A ladder of bounds on the lowest ¹Σ⁺, ³Σ⁺ and ³Π levels of BeLiH⁶⁺ (line, R = 1.5 bohr)

Two electrons move in the continuum around fixed nuclei: Be, H and Li lie on a line in that order, with spacing R, where R = 1.5. In atomic units Ĥ = h₁ + h₂ + 1/r₁₂, with h = −∇²/2 − 4/r_Be − 1/r_H − 3/r_Li. Energies omit the nuclear repulsion, 3/1.5 + 4/1.5 + 12/3 ≈ 8.667. The point group is C∞v, of whose rotations about the z axis only multiples of 45° are used to sort the states. In each of the sectors ¹Σ⁺ (totally symmetric), ³Σ⁺ and ³Π (transforming like x), the levels are E₀ ≤ E₁ ≤ …, with each multiplet counted once. Enclose E₀.

Bounds are rounded outwards (lower ones and ρ down, upper ones up). Percentage gaps come from the printed numbers.

The simplest bound unites the centres. With the hydrogen-like g_A = −∇²/2 − 8/r_A, h = (1/2)g_Be + (1/8)g_H + (3/8)g_Li, so dropping the repulsion and filling each g's shells gives at least −64 for singlets (1s²) and −40 for triplets (1s 2s). The states of h below −1.52 are counted by the eigenvalues above 1 of its Birman–Schwinger kernel. Expanding that in 1950 Sturmians, with a bound on the rest, shows that eigenvalue number 28 is at most 0.981, so there are only 27: 11×σ + 5×π + 2×δ + φ. Gaussian orbitals |i⟩ approximate those, and 3×π + 5×σ more allow for correlation. Bounds on their residuals prove h ≥ Σ eᵢ|i⟩⟨i| − 1.52(1 − P), where P projects on all 38. These are the main ones used below, with their radius about the centre of charge, their mean inverse distance from each kind of centre (which shows where they sit) and their e:

orbital | √⟨r²⟩ | ⟨1/r_Be⟩ | ⟨1/r_H⟩ | ⟨1/r_Li⟩ | e
1σ | 1.37 | 4.00 | 0.67 | 0.34 | −9.678
2σ | 1.73 | 0.34 | 0.71 | 2.95 | −6.531
3σ | 1.03 | 0.84 | 1.49 | 0.67 | −4.628
1π | 1.63 | 0.97 | 0.68 | 0.38 | −3.639
4σ | 2.3 | 1.05 | 0.47 | 0.28 | −3.262
5σ | 1.5 | 0.84 | 0.92 | 0.78 | −3.115
2π | 1.9 | 0.50 | 0.64 | 0.74 | −3.022
3π | 2.2 | 0.53 | 0.57 | 0.58 | −2.260
4π | 2.9 | 0.48 | 0.43 | 0.31 | −2.019

¹Σ⁺ has 16·17/2 (σ⊗σ) + 8·9/2 (π⊗π) + 2·3/2 (δ⊗δ) + 1·2/2 (φ⊗φ) = 176 configurations. ³Σ⁺ has 16·15/2 (σ⊗σ) + 8·7/2 (π⊗π) + 2·1/2 (δ⊗δ) = 149 configurations. ³Π has 16·8 (σ⊗π) + 8·2 (π⊗δ) + 2·1 (δ⊗φ) = 146 configurations. Without repulsion a configuration has its bare energy, the sum of its e. A state with an electron outside P is only known to lie above −9.678 − 1.52 = −11.198, a ceiling on every bound from these orbitals. Bazley's projection restores part of the repulsion: by Cauchy–Schwarz, 1/r₁₂ is at least the operator that is (Q r₁₂ Q)⁻¹ on a set Q of configurations and 0 elsewhere, so that replacement lowers every level.

Alone in Q, a configuration is lifted by 1/⟨r₁₂⟩, which is less than its true ⟨1/r₁₂⟩, while the others stay at their bare energies. The lowest few are:

sector | configuration | bare | ⟨r₁₂⟩ | bare + 1/⟨r₁₂⟩ | ⟨1/r₁₂⟩
¹Σ⁺ | (1σ)² | −9.678 − 9.678 = −19.356 | 0.5480 | −17.53 | 2.50
¹Σ⁺ | 1σ 2σ | −9.678 − 6.531 = −16.209 | 2.980 | −15.87 | 0.344
¹Σ⁺ | 1σ 3σ | −9.678 − 4.628 = −14.306 | 1.552 | −13.66 | 0.844
¹Σ⁺ | (2σ)² | −6.531 − 6.531 = −13.062 | 0.7502 | −11.73 | 1.84
³Σ⁺ | 1σ 2σ | −9.678 − 6.531 = −16.209 | 2.980 | −15.87 | 0.344
³Σ⁺ | 1σ 3σ | −9.678 − 4.628 = −14.306 | 1.589 | −13.68 | 0.743
³Σ⁺ | 1σ 4σ | −9.678 − 3.262 = −12.940 | 1.416 | −12.23 | 0.849
³Σ⁺ | 1σ 5σ | −9.678 − 3.115 = −12.793 | 1.897 | −12.27 | 0.705
³Π | 1σ 1π | −9.678 − 3.639 = −13.317 | 1.400 | −12.60 | 0.878
³Π | 1σ 2π | −9.678 − 3.022 = −12.700 | 2.606 | −12.32 | 0.474
³Π | 1σ 3π | −9.678 − 2.260 = −11.938 | 2.532 | −11.54 | 0.514
³Π | 1σ 4π | −9.678 − 2.019 = −11.697 | 2.701 | −11.33 | 0.460

With Q made of all configurations of the lowest orbitals (33 s in all), each sector's first two levels are bounded as follows:

orbitals | size of Q in ¹Σ⁺ | E₀ ≥ | E₁ ≥ | size of Q in ³Σ⁺ | E₀ ≥ | E₁ ≥ | size of Q in ³Π | E₀ ≥ | E₁ ≥
1 | 1 | −17.532 | −16.209 | 0 | −16.209 | −14.306 | 0 | −13.317 | −12.700
2 | 3 | −17.532 | −15.874 | 1 | −15.874 | −14.306 | 0 | −13.317 | −12.700
3 | 6 | −17.515 | −15.871 | 3 | −15.871 | −13.671 | 0 | −13.317 | −12.700
5 | 7 | −17.512 | −15.871 | 3 | −15.871 | −13.671 | 3 | −12.700 | −12.603
7 | 16 | −17.464 | −15.869 | 10 | −15.869 | −13.638 | 5 | −12.700 | −12.599
11 | 31 | −17.458 | −15.869 | 22 | −15.869 | −13.633 | 14 | −12.608 | −12.250
19 | 41 | −17.456 | −15.869 | 28 | −15.869 | −13.632 | 36 | −12.595 | −12.231
27 | 85 | −17.440 | −15.868 | 66 | −15.868 | −13.628 | 67 | −12.593 | −12.224
34 | 118 | −17.392 | −15.868 | 95 | −15.868 | −13.624 | 114 | −12.578 | −12.206
38 | 176 | −17.236 | −15.867 | 149 | −15.867 | −13.610 | 146 | −12.573 | −12.202

For a normalized ψ of K symmetrized correlated Gaussians, λ = ⟨Ĥ⟩ is an upper bound and r = (Ĥ − λ)ψ is the residual. If λ < ρ ≤ E₁, then (Ĥ − E₀)(Ĥ − ρ) ≥ 0, which gives Temple's E₀ ≥ λ − ‖r‖²/(ρ − λ). Even with half its kinetic energy, h is certified to stay above −21. So with T the electrons' kinetic energy and any s > 0, Ĥ + c ≥ (T + s)/2 for c = 42 + s/2. Dividing the product by Ĥ + c discounts the residual's short wavelengths, and gives the weighted bound E₀ ≥ λ − μ(ρ + c)/(ρ − λ) for a certified μ ≥ 2⟨r|(T + s)⁻¹|r⟩. Both norms are rounded up far enough to cover the rounding of λ.

¹Σ⁺ has ρ = −15.867, s = 10 and c = 47:

K | λ | ‖r‖² | μ | Temple's bound | weighted bound | seconds
2 | −16.665 | 119 | 0.713 | −165.8 | −44.482 | 0.1
4 | −16.927 | 75.0 | 0.178 | −87.7 | −22.155 | 0.2
8 | −16.996 | 39.7 | 0.0266 | −52.2 | −17.730 | 0.5
16 | −17.006 | 18.6 | 0.00412 | −33.4 | −17.119 | 0.9
32 | −17.0076 | 6.96 | 0.000383 | −23.11 | −17.0181 | 1.8
64 | −17.00783 | 2.72 | 3.90×10⁻⁵ | −19.40 | −17.00890 | 4.7
128 | −17.0078542 | 1.34 | 2.58×10⁻⁶ | −18.19 | −17.0079247 | 14

In the last row ρ − λ = 1.1408542, so the weighted bound subtracts 2.58×10⁻⁶·31.133/1.1408542 ≤ 0.0000705.

³Σ⁺ has ρ = −13.61, s = 10 and c = 47:

K | λ | ‖r‖² | μ | Temple's bound | weighted bound | seconds
4 | −15.622 | 75.2 | 0.412 | −53.0 | −22.460 | 0.2
8 | −15.813 | 46.9 | 0.0850 | −37.2 | −17.102 | 0.4
16 | −15.853 | 24.7 | 0.0144 | −26.9 | −16.068 | 1.1
32 | −15.8589 | 9.74 | 0.00141 | −20.19 | −15.8799 | 2.4
64 | −15.85946 | 3.09 | 0.000123 | −17.24 | −15.86129 | 5.6
128 | −15.859514 | 1.37 | 8.16×10⁻⁶ | −16.469 | −15.859636 | 15
256 | −15.8595172 | 0.817 | 1.31×10⁻⁶ | −16.223 | −15.8595367 | 50

In the last row ρ − λ = 2.2495172, so the weighted bound subtracts 1.31×10⁻⁶·33.39/2.2495172 ≤ 0.0000195.

³Π has ρ = −12.202, s = 10 and c = 47 (its Gaussians also reach ³Φ, which Bazley's bound puts above −11.198):

K | λ | ‖r‖² | μ | Temple's bound | weighted bound | seconds
4 | −12.380 | 52.5 | 0.177 | −307.4 | −46.983 | 0.3
8 | −12.491 | 41.1 | 0.0996 | −154.8 | −24.484 | 0.7
16 | −12.544 | 20.7 | 0.0206 | −73.1 | −14.641 | 1.5
32 | −12.555 | 10.6 | 0.00361 | −42.6 | −12.911 | 3.2
64 | −12.5568 | 4.22 | 0.000503 | −24.5 | −12.6062 | 6.9
128 | −12.55702 | 1.96 | 9.37×10⁻⁵ | −18.08 | −12.56621 | 20
256 | −12.55704 | 1.53 | 2.50×10⁻⁵ | −16.87 | −12.55950 | 69

In the last row ρ − λ = 0.35504, so the weighted bound subtracts 2.50×10⁻⁵·34.798/0.35504 ≤ 0.00246.

Here are the lower bounds together. In brackets is each one's gap to the best upper bound, relative to the ionization energy (the ion's ground energy, from a separate trial function, less this level's upper bound: −9.673 + 17.007 = 7.334 for ¹Σ⁺, −9.673 + 15.859 = 6.186 for ³Σ⁺, −9.673 + 12.557 = 2.884 for ³Π).

method | ¹Σ⁺ | ³Σ⁺ | ³Π
united centres | −64 (641%) | −40 (390%) | −40 (952%)
bare | −19.356 (32%) | −16.209 (5.6%) | −13.317 (26%)
Bazley, one configuration | −17.532 (7.1%) | −15.874 (0.23%) | −12.700 (5.0%)
Bazley, 38 orbitals | −17.236 (3.1%) | −15.867 (0.12%) | −12.573 (0.55%)
Temple | −18.19 (16%) | −16.223 (5.9%) | −16.87 (150%)
weighted | −17.0079247 (0.00096%) | −15.8595367 (0.00032%) | −12.55950 (0.085%)
E₀ ∈ | [−17.0079247, −17.0078542] | [−15.8595367, −15.8595172] | [−12.55950, −12.55704]

³Σ⁺ − ¹Σ⁺ is in [1.1483175, 1.1484075], and the first row whose bound on ³Σ⁺ proves that order is "bare". ³Π − ¹Σ⁺ is in [4.4483542, 4.4508847], and the first row whose bound on ³Π proves that order is "bare". Adding at least 8.666 for the centres puts ¹Σ⁺ above −8.342, at least 5.255 above separated ground-state Be²⁺ + Li³⁺ + H⁺ (at most −(4 − 5/16)² ≤ −13.597, by a screened 1s² trial function). Adding at least 8.666 for the centres puts ³Σ⁺ above −7.194, at least 5.306 above separated ground-state Be³⁺ + Li²⁺ + H⁺ (−8 − 9/2 = −12.5). The lowest triplet is ³Σ⁺, as the same methods give ³Π ≥ −12.55950, ³Δ ≥ −11.533 and at least −11.198 in every other sector. The last trial functions have these means, which are not bounds (Σ runs over the electrons, and equivalent centres are averaged):

state | kinetic energy | r₁₂ | 1/r₁₂ | Σ1/r_Be | Σ1/r_H | Σ1/r_Li
¹Σ⁺ | 13.592 | 0.623 | 2.181 | 7.352 | 1.358 | 0.672
³Σ⁺ | 12.414 | 2.99 | 0.342 | 4.336 | 1.370 | 3.301
³Π | 9.313 | 2.05 | 0.606 | 4.616 | 1.372 | 0.880